Certified correlations of the spin-½ XXZ bond-alternating chain with a staggered field along z

Each cell n ∈ ℤ has spins aₙ and bₙ of length ½ (ħ = 1), and

H = Σₙ [aˣₙbˣₙ + aʸₙbʸₙ + 1.5 aᶻₙbᶻₙ + 0.5 (bˣₙaˣₙ₊₁ + bʸₙaʸₙ₊₁ + aᶻₙ) + 0.75 bᶻₙaᶻₙ₊₁ − 0.5 bᶻₙ].

Bound the mean of O = aˣₙbˣₙ + aʸₙbʸₙ, averaged over n, in every ground state, and then other correlations.

Bounds are rounded outwards (lower ones down, upper ones up). Widths come from the printed bounds.

The spectrum of O runs from −0.5 to 0.5. A matrix-product state of bond dimension χ = 16 has energy at most U = −1.219196 per cell. A ground state of H is a trial state for H + tΣₙO, so if that operator's energy is at least L(t), then t⟨O⟩ ≥ L(t) − U.

For t = 0.25, that operator is the sum of the translates of

K = 0.08 (aˣ₁bˣ₁ + aʸ₁bʸ₁) + 1.17 (aˣ₂bˣ₂ + aʸ₂bʸ₂) + 0.3 aᶻ₁bᶻ₁ + 1.2 aᶻ₂bᶻ₂ + 0.32 (bˣ₁aˣ₂ + bʸ₁aʸ₂) + 0.18 (bˣ₂aˣ₃ + bʸ₂aʸ₃) + 0.38 bᶻ₁aᶻ₂ + 0.37 bᶻ₂aᶻ₃ − 0.14 aᶻ₁ + 0.78 aᶻ₂ − 0.14 aᶻ₃ − 0.1 bᶻ₁ − 0.4 bᶻ₂.

The lowest sectors of K begin at −1.2901 for total Sᶻ = −½, −1.286 for ½ and −1.262 for 3/2. So ⟨O⟩ ≥ (−1.291 + 1.219196)/0.25 ≥ −0.288.

For t = −0.25, take

K = 0.045 (aˣ₁bˣ₁ + aʸ₁bʸ₁) + 0.705 (aˣ₂bˣ₂ + aʸ₂bʸ₂) + 0.525 aᶻ₁bᶻ₁ + 0.975 aᶻ₂bᶻ₂ + 0.365 (bˣ₁aˣ₂ + bʸ₁aʸ₂) + 0.135 (bˣ₂aˣ₃ + bʸ₂aʸ₃) + 0.38 bᶻ₁aᶻ₂ + 0.37 bᶻ₂aᶻ₃ − 0.255 aᶻ₁ + 0.925 aᶻ₂ − 0.17 aᶻ₃ − 0.175 bᶻ₁ − 0.325 bᶻ₂.

The lowest sectors of K begin at −1.163 for total Sᶻ = −½, −1.162 for ½ and −1.154 for 3/2. So ⟨O⟩ ≤ (−1.163 + 1.219196)/(−0.25) ≤ −0.224.

Averaged over translations, any state's density matrix on the consecutive sites a₁, b₁, a₂, b₂, a₃, b₃, a₄, b₄ (written a₁…b₄) has equal marginals on its first and last six spins. Minimizing the energy over all such matrices, at round values of t picked with hindsight from the optimization below, gives:

t | L(t) | ⟨O⟩
−0.05 | −1.20679 | ≤ −0.2481
−0.02 | −1.214177 | ≤ −0.2509
−0.01 | −1.216685 | ≤ −0.2511
0.01 | −1.221766 | ≥ −0.2570
0.02 | −1.224339 | ≥ −0.2572
0.05 | −1.23219 | ≥ −0.2599

With t optimized for each side (in places only coarsely), and shown rounded, the interval closes as follows. Each row rests on separate certificates, which are not printed. Widths are fractions of the operator's spectral range.

best cluster tried of each length, by L(0) | L(0) | best t found (lower, upper) | ⟨O⟩ | width | time
a₁b₁a₂ | −1.251 | 0.604, −0.69 | −0.349 to −0.140 | 21% | 0.04 s
a₁…b₂ | −1.2251 | 0.25, −0.22 | −0.312 to −0.211 | 10% | 0.07 s
a₁…a₃ | −1.21949 | 0.052, −0.051 | −0.266 to −0.243 | 2.3% | 0.1 s
a₁…b₃ | −1.21949 | 0.052, −0.051 | −0.266 to −0.243 | 2.3% | 0.2 s
a₁…a₄ | −1.219215 | 0.013, −0.013 | −0.2569 to −0.2512 | 0.57% | 0.5 s
a₁…b₄ | −1.219215 | 0.013, −0.013 | −0.2569 to −0.2512 | 0.57% | 2 s

Without any U, a₁…b₄ allows −0.5 to 0.5; with U = −1.062 (χ = 1), −0.465 to 0.025; with U = −1.21826 (χ = 2), −0.275 to −0.233.

The same method bounds other means. The last two columns, from the density matrix that gives L(0) and from the trial state, are uncertified.

operator | spectral range | proved on a₁…b₄ | width | at L(0) | trial state
aˣₙbˣₙ + aʸₙbʸₙ | 1 | −0.2569 to −0.2512 | 0.57% | −0.2541 | −0.2540
aᶻₙbᶻₙ | 0.5 | −0.24341 to −0.24255 | 0.17% | −0.24299 | −0.24300
bˣₙaˣₙ₊₁ + bʸₙaʸₙ₊₁ | 1 | −0.0809 to −0.0759 | 0.50% | −0.0784 | −0.0783
bᶻₙaᶻₙ₊₁ | 0.5 | −0.1877 to −0.1848 | 0.58% | −0.1863 | −0.1863
aᶻₙ | 1 | −0.4236 to −0.4200 | 0.36% | −0.4218 | −0.4218
bᶻₙ | 1 | 0.4200 to 0.4236 | 0.36% | 0.4218 | 0.4218
aᶻₙaᶻₙ₊₁ | 0.5 | 0.1783 to 0.1812 | 0.58% | 0.1798 | 0.1798
aˣₙaˣₙ₊₁ + aʸₙaʸₙ₊₁ | 1 | 0.0219 to 0.0238 | 0.19% | 0.0228 | 0.0227
aᶻₙbᶻₙ₊₁ | 0.5 | −0.1816 to −0.1788 | 0.56% | −0.1802 | −0.1802

These averages over n have consequences. The spins aₙ and bₙ are entangled for at least some n, as −0.2512 < −0.25, the limit for separable states.